Metropolis dynamics of the antiferromagnetic Ising chain in a field

Each site of an infinite chain has a spin + or −. A configuration's weight has a factor 1/3 for each pair of equal neighbours and 3 for each + spin. Each site flips at the rate min(1, new weight/old weight). Bound the generator's gap Δ in equilibrium.

All bounds are rounded outwards (lower ones down, upper ones up), and the certificate's g − Σa is rounded down. The percentage width comes from the printed bounds, as does the percentage after “at least”, which is rounded down.

Minus the generator is H = Σhᵢ, where hᵢ flips site i (the dot), and is a projector times the sum g of its two rates:
context | + → − | − → + | g
+·+ | 1 | 1/3 | 4/3
+·− −·+ | 1/3 | 1 | 4/3
−·− | 1/27 | 1 | 28/27

Path coupling gives Δ ≥ κ if a one-site difference between two copies always heals faster, by κ, than it spreads. It spreads to a neighbour at the difference of that neighbour's two flip rates. The worst contexts, one for each net rate:
context | healing rate | spreading rates at offsets −1,1 | net
−+·+− | 4/3 | 8/27, 8/27 | 20/27
++·−− | 4/3 | 2/3, 0 | 2/3
++·+− | 4/3 | 2/3, 8/27 | 10/27
++·++ | 4/3 | 2/3, 2/3 | 0
+−·−+ | 28/27 | 2/3, 2/3 | −8/27
So it fails.

On 2 free sites (in parentheses) between fixed ones, the nonzero blocks of H are
+(++,+−,−+,−−)+: [[6,−3,−3,0], [−1,2,0,−1], [−1,0,2,−1], [0,−3,−3,6]]/3, eigenvalues 0, 2/3, 2, 8/3
+(++,+−,−+,−−)− (and 1 more with this spectrum): [[36,−9,−27,0], [−27,36,0,−9], [−9,0,10,−1], [0,−27,−27,54]]/27, characteristic polynomial x(243x³ − 1224x² + 1896x − 880), eigenvalues 0, 0.860, 1.70, 2.48
−(++,+−,−+,−−)−: [[18,−9,−9,0], [−27,28,0,−1], [−27,0,28,−1], [0,−27,−27,54]]/27, characteristic polynomial x(27x − 28)(81x² − 300x + 272), eigenvalues 0, 28/27, (50 − 2√13)/27, (50 + 2√13)/27

On 3 free sites, the slowest blocks of H are
+(+++,++−,+−+,+−−,−++,−+−,−−+,−−−)+: [[81,−27,−27,0,−27,0,0,0], [−9,45,0,−9,0,−27,0,0], [−9,0,27,−9,0,0,−9,0], [0,−27,−27,63,0,0,0,−9], [−9,0,0,0,45,−27,−9,0], [0,−9,0,0,−9,19,0,−1], [0,0,−27,0,−27,0,63,−9], [0,0,0,−27,0,−27,−27,81]]/27, characteristic polynomial x(3x − 4)(3x − 8)(729x⁵ − 8532x⁴ + 37368x³ − 75120x² + 67056x − 19456), eigenvalues 0, 0.537, 4/3, 1.80, 2.11, …
+(+++,++−,+−+,+−−,−++,−+−,−−+,−−−)− (and 1 more with this spectrum): [[63,−9,−27,0,−27,0,0,0], [−27,63,0,−9,0,−27,0,0], [−9,0,19,−1,0,0,−9,0], [0,−27,−27,63,0,0,0,−9], [−9,0,0,0,27,−9,−9,0], [0,−9,0,0,−27,37,0,−1], [0,0,−27,0,−27,0,55,−1], [0,0,0,−27,0,−27,−27,81]]/27, eigenvalues 0, 0.595, 1.29, 1.89, 2.04, …

A short certificate, checked exactly, is M = {h₁,h₂} + ΣᵢΣ_P aᵢ(P) g(P) Pᵢ ≥ 0, where h = Σg(P) P, with one projector P for each context:
context | g | a₁, a₂ | g − Σa
+·+ | 4/3 | 0.55, 0.54 | 0.243
+·− | 4/3 | 0.79, 0.3 | 0.243
−·+ | 4/3 | 0.3, 0.79 | 0.243
−·− | 28/27 | 0.4, 0.39 | 0.247
The anticommutators have total weight 1 at distance 1, as in H², and farther terms commute and have products ≥ 0. So the translates of M add up to at most H² − 0.243H, and Δ ≥ 0.243.

The transfer matrix on +, − is [[3,3], [9,1]]/3. From 3x² − 4x − 8 = 0 its top eigenvalue is (2 + 2√7)/3, with left vector (1, 0.4768) and right (1, 1.431). Unrounded, these give P(++) = 0.2446, P(+−) = 0.3499, P(−+) = 0.3499, P(−−) = 0.0556.

Upper bounds. A test function Σₓe^(ikx)uₓ gives Δ ≤ f/S, its Dirichlet form over its variance, per site. Below, [w] is 1 where the string w occurs and 0 elsewhere. For u = spin at k = π, f sums probability × rate × |change|² over one direction of each move that contributes: +(−→+)+ 0.302 × 1/3 × 4; +(−→+)− 0.0480 × 1 × 4; −(−→+) 0.0556 × 1 × 4. S is the Fourier sum of the covariances at all distances, and both come from unrounded values. The best few distinct bounds from each length of string, with k the best multiple of π/2 or π/3 for each u:
u | mean | covariance at distance 0, 1, … | k | S | f | Δ ≤
spin | 0.189 | 0.964, −0.435, 0.196 | π | 2.55 | 0.817 | 0.321
[++] | 0.245 | 0.185, 0.0408, −0.0184 | 2π/3 | 0.1795 | 0.1966 | 1.10
[+−] | 0.350 | 0.227, −0.122, 0.0553 | π | 0.674 | 0.300 | 0.446
[+−+] | 0.302 | 0.211, −0.0911, 0.0622 | π | 0.620 | 0.208 | 0.336
[−+−] | 0.206 | 0.164, −0.0424, 0.0622 | π | 0.4750 | 0.2523 | 0.532
[+−+−] | 0.178 | 0.146, −0.0316, 0.0587, −0.0316 | π | 0.4417 | 0.2611 | 0.592
Optimizing u on 2, 3, 4, 7, 9 sites (2, 4, 8, 64, 256 parameters, 0.5 s) gives Δ ≤ 0.3203, 0.315005, 0.314988, 0.314985, 0.314985 at k = π.

Lower bounds. Let εₘ be the least nonzero level of m consecutive terms with the worst fixed boundary. Terms more than 1 apart commute, so their products are ≥ 0, and ‖h‖ ≤ 4/3. Squaring the block and adding its translates, as Knabe did, then gives Δ ≥ (mεₘ − 4/3)/(m − 1). Gosset and Mozgunov's weights j(m + 1 − j) on the terms give (75/77)(ε₈ − 4/45) at m = 8. More flexibly, a semidefinite program makes Σᵢⱼhᵢhⱼ/(m − |i − j|) − γΣhᵢ/m + Y⊗1 − 1⊗Y ≥ 0 on the block, where Y acts on the excited states of m − 1 terms, within each class of strings that they connect. Over all translates Y cancels and only distant products are missing, so H² ≥ γH and Δ ≥ γ.
m | largest matrix | εₘ ≥ | that boundary | Knabe | Gosset–Mozgunov | unknowns in Y | γ | seconds
2 | 4 | 2/3 | +…+ | none | none | 4 | 0.247 | 0.02
3 | 8 | 0.5369 | +…+ | 0.138 | 0.190 | 24 | 0.304 | 0.02
4 | 16 | 0.4628 | +…+ | 0.172 | 0.233 | 112 | 0.31462 | 0.03
5 | 32 | 0.4228 | +…+ | 0.195 | 0.254 | 480 | 0.31484 | 0.1
6 | 64 | 0.3959 | +…+ | 0.208 | 0.262 | 1984 | 0.314933 | 2
7 | 128 | 0.3784 | +…+ | 0.219 | 0.267 | 8064 | 0.314969 | 86
8 | 256 | 0.3658 | +…+ | 0.227 | 0.269 | – | not run | 0.1

What mattered at m = 6. Each version of that inequality is limited by a worst block state (uncertified), whose products at distance 0, 1, … add up to about the best γ, in units of its energy. With Y = 0 it has 7, 18, 25, 25, 18, 7% of its energy on successive terms, whereas Y forces equal shares.
version | % of its energy in the leading contexts | products by distance | γ
Y = 0 | +·+: 46, +·−: 25, −·+: 25, −·−: 4 | 1.320, −1.124, 0.020, 0.0001, ≈0, ≈0 | 0.215
no products beyond distance 1 | +·+: 42, +·−: 26, −·+: 26, −·−: 6 | 1.315, −1.032 | 0.283
full | +·+: 45, +·−: 25, −·+: 25, −·−: 5 | 1.318, −1.020, 0.017, ≈0, ≈0, ≈0 | 0.314933

So 0.314969 ≤ Δ ≤ 0.314985, a width of 0.0051% of the upper bound. The level ε₈ exceeds Δ by at least 16%.